A donor with three different masses

The masses along x, y and z are 1, 1.25 and 4. In effective atomic units H = ½p_x² + 0.4p_y² + 0.125p_z² − 1/r. Enclose E, the lowest level with even parity under x → −x, even parity under y → −y and odd parity under z → −z, in the 3D continuum.

Bounds are rounded outwards (lower ones down, upper ones up). Gaps and percentages come from the printed numbers.

Lowering every inverse mass to 0.25 leaves a Coulomb level with n = 2, so E ≥ −1/(2·0.25·2²) ≥ −0.5000. The kinetic energy contains 0.125(p_x² + p_y² + p_z²) and 0.275(p_x² + p_y²). Each can take part of the charge, as a Coulomb problem in 3 and 2 dimensions with n ≥ 2 and 1/2. Shares in the ratio 1 : 0.1375 give E ≥ −1/2.275 ≥ −0.4396. From above, the trial function r e^(−λr) with nℓ, abs(m) = 2p, 0 has ⟨H⟩ = 0.255λ² − 0.5λ, and λ = 0.98 gives E ≤ −0.2450.

To prove E ≥ ε, show that H − ε has no negative eigenvalue. For a share t of the kinetic energy, write H − ε = [t(p² + λ²)/2 − 1/r] + W. The bracket is diagonal in the Sturmians, which are Coulomb functions with the common exponent λ and ⟨1/r⟩ = 1. Its entries are tλn − 1, with n = radial nodes + ℓ + 1, so only the first few are negative. W is a sum of squares ‖Xψ‖². Projecting each Xψ on a few Sturmians can only lower it, and leaves a finite matrix (Bazley–Fox).

Take t = 0.25, λ = 1.6 and ε = −0.3201, so that W = 0.375p_x² + 0.275p_y² + 0.0001. Drop the last term, which is positive. Let c₁ to c₈ be ψ's coefficients on (nℓ, abs(m)) = (2p, 0), (3p, 0), (4p, 0), (4f, 2), (4f, 0), (5p, 0), (5f, 2), (5f, 0). The bracket is nonnegative on all others, and on these it gives
  −0.2c₁² + 0.2c₂² + 0.6c₃² + 0.6c₄² + 0.6c₅² + c₆² + c₇² + c₈².
Projected on n ≤ 4, the term in p_x² adds
  0.2286(c₁ + (3/8)c₂ − (√10/10)c₃ − (√6/2)c₄ + (3√10/10)c₅ − (3√5/40)c₆ − (√3/4)c₇ + (3√5/20)c₈)²
  + 0.2250(c₂ − (√5/5)c₆ − (2√3/3)c₇ + (2√5/5)c₈)².
The term in p_y² adds
  0.1676(c₁ + (3/8)c₂ − (√10/10)c₃ + (√6/2)c₄ + (3√10/10)c₅ − (3√5/40)c₆ + (√3/4)c₇ + (3√5/20)c₈)²
  + 0.1650(c₂ − (√5/5)c₆ + (2√3/3)c₇ + (2√5/5)c₈)².
The sum has the diagonal 0.196, 0.646, 0.640, 1.19, 0.957, 1.09, 1.59, 1.36. Eliminating c₈ down to c₁ gives the pivots 1.36, 1.59, 1.07, 0.943, 1.16, 0.624, 0.496, 0.024. With no negative pivots, E ≥ −0.3201.

Now every square is projected on n ≤ N + 1 and ℓ ≤ max ℓ + 1. The upper bound is Rayleigh–Ritz's on n ≤ N, with its own λ, and both are checked in interval arithmetic.
N | max ℓ | functions | λ | t | lower | upper | gap/binding | seconds, given λ
2 | 1 | 1 | 1.6 | 0.24 | −0.314 | −0.245 | 0.25 | 0.04
3 | 2 | 2 | 1.5 | 0.24 | −0.311 | −0.245 | 0.24 | 0.05
4 | 3 | 5 | 1.7 | 0.19 | −0.2844 | −0.2749 | 0.034 | 0.05
6 | 5 | 14 | 2 | 0.14 | −0.28020 | −0.27885 | 0.0048 | 0.05
8 | 7 | 30 | 2 | 0.13 | −0.27964 | −0.27935 | 0.0010 | 0.05
11 | 10 | 70 | 2.5 | 0.089 | −0.279514 | −0.279467 | 1.7e-4 | 0.09
15 | 11 | 154 | 2.5 | 0.089 | −0.2794839 | −0.2794793 | 1.6e-5 | 0.1
21 | 13 | 336 | 3 | 0.062 | −0.27948086 | −0.27948049 | 1.3e-6 | 0.3
29 | 16 | 672 | 4 | 0.034 | −0.279480596 | −0.279480565 | 1.1e-7 | 1
The binding energy obeys 0.279480565 ≤ −E ≤ 0.279480596, and relative gaps use its lower end. The earlier lower bounds fall short of the best upper one by 79% (heaviest mass), 57% (split charge) and 15% (the worked projection).

At N = 15 and ε = −0.2794839, W = 0.4555p_x² + 0.3555p_y² + 0.0805p_z² + 0.0013589. Without the term in p_x², the bound is −0.45; without p_y², the bound is −0.42; without p_z², the bound is −0.45.

Keeping only the lowest angular momenta, at N = 15 and the same λ, with t searched afresh:
max ℓ | its weight in ψ at N = 29 (uncertified) | lower | upper
1 | 0.9103 | −0.333 | −0.245
3 | 0.0832 | −0.2835 | −0.2755
5 | 0.0060 | −0.27978 | −0.27911
7 | 4.2e-4 | −0.279507 | −0.279448
9 | 3.0e-5 | −0.2794856 | −0.2794769

The best Ritz function's moments (uncertified), with the first trial's in brackets, are ⟨1/r⟩ ≈ 0.559 (0.490), ⟨x²⟩ ≈ 2.09 (1.56), ⟨y²⟩ ≈ 1.78 (1.56), ⟨z²⟩ ≈ 2.41 (4.69), ⟨p_x²⟩ ≈ 0.148 (0.192), ⟨p_y²⟩ ≈ 0.172 (0.192) and ⟨p_z²⟩ ≈ 1.09 (0.576).

Other levels, bounded the same way:
sector | level | lower | upper | level − E ≥ | ≤
even in x, even in y, even in z | 1 | −0.81300 | −0.81290 | −0.53352 | −0.53341
even in x, odd in y, even in z | 1 | −0.18100 | −0.18099 | 0.09848 | 0.09850
even in x, odd in y, odd in z | 1 | −0.10315 | −0.10314 | 0.17633 | 0.17635

The sector's lowest level of H + gp_z² is concave in g, and its slope is the mean ⟨p_z²⟩. So the chords between lower bounds at ±g and E ≤ −0.279480565 enclose that mean.
g | lower at g | lower at −g | mean ≥ | ≤
0.04 | −0.243202205 | −0.335289495 | 0.90 | 1.40
0.004 | −0.275199341 | −0.283945341 | 1.070 | 1.117
0.0004 | −0.279044428 | −0.279918597 | 1.0903 | 1.0951